Quantum Max Cut on a graph with 8 vertices and 16 edges

On 8 qubits, hᵢⱼ = (1 − SWAPᵢⱼ)/2 projects on a singlet. Bound the top eigenvalue λ of Σ hᵢⱼ over the 16 edges 1–2, 1–4, 1–6, 2–3, 2–5, 2–7, 2–8, 3–4, 3–6, 4–5, 4–6, 4–7, 4–8, 5–6, 6–7, 6–8.

Bounds are rounded outwards (lower ones down, upper ones up). Percentages come from the printed bounds, and the share of λ that the cut achieves is rounded down.

Any state's score bounds λ from below. A maximum cut, {1,3,5,7,8} | {2,4,6}, misses 4–6, and scores 15/2 as a product state. Singlets on the matching 2–8, 4–7, 5–6 leave 1/4 on the other edges, and score 3 + 13/4 = 6.25.

From above, a star of d edges has Σh ≤ (d+1)/2, so the positive parts of 2⟨h⟩ − 1 form a fractional matching. Its dual, yᵢ + yⱼ ≥ 1 with y = 1 on {2,4,6} (0 elsewhere), gives λ ≤ (16 + 3)/2 = 9.5.

Squares of Hermitian operators are nonnegative, and expand by h² = h and {hᵢⱼ, hᵢₖ} = (hᵢⱼ + hᵢₖ − hⱼₖ)/2. Images are under the 240 symmetries generated by (7 8), (5 7), (3 5), (4 6) and (1 3).
  (3 − (h₁₂ + h₂₃ + h₂₅ + h₂₇ + h₂₈))² = 9 − 3(h₁₂ + h₂₃ + h₂₅ + h₂₇ + h₂₈) − 0.5(h₁₃ + h₁₅ + h₁₇ + h₁₈ + h₃₅ + h₃₇ + h₃₈ + h₅₇ + h₅₈ + h₇₈), weight 1
  (3 − (h₁₄ + h₃₄ + h₄₅ + h₄₇ + h₄₈) − 2h₄₆)² ≤ 9 − 2(h₁₄ + h₃₄ + h₄₅ + h₄₇ + h₄₈) − 3h₄₆ − (h₁₆ + h₃₆ + h₅₆ + h₆₇ + h₆₈) (non-edges dropped), weight 1, 2 images
The weighted sum is ≥ 0, with constant 9 + 2×9 = 27. Dropping non-edges, each coefficient of −h should reach 3:
  1–2, 2–3, 2–5, 2–7, 2–8: 3
  10 edges like 1–4: 2 + 1 = 3
  4–6: 2×3 = 6
So λ ≤ 27/3 = 9.

An eigenstate of total spin 1 attains this, so λ = 9 exactly, and the stars are 5.6% off. At level k of a hierarchy, a semidefinite program finds the best sum of squares of degree-k polynomials in Paulis or swaps:
  Pauli level 1 (5 moments): λ ≤ 14.5001, 61% off
  swap level 1 (14 moments): λ ≤ 9.00001, <0.001% off

Total spin 4 scores 0. For each lower total spin S, the top eigenvalue, and its bound from swap level 1 with ⟨hS²⟩ = S(S+1)⟨h⟩ imposed:
  S = 3, irrep [7,1], dimension 8 − 1 = 7: 4; bound 4.001
  S = 2, irrep [6,2], dimension 28 − 8 = 20: 7; bound 7.001
  S = 1, irrep [5,3], dimension 56 − 28 = 28: 9; bound 9.001
  S = 0, irrep [4,4], dimension 70 − 56 = 14: 7.5; bound 7.501
Only S = 1 has a bound reaching λ.

By the printed squares alone, the cut achieves 7.5/9 ≥ 83.3% of λ.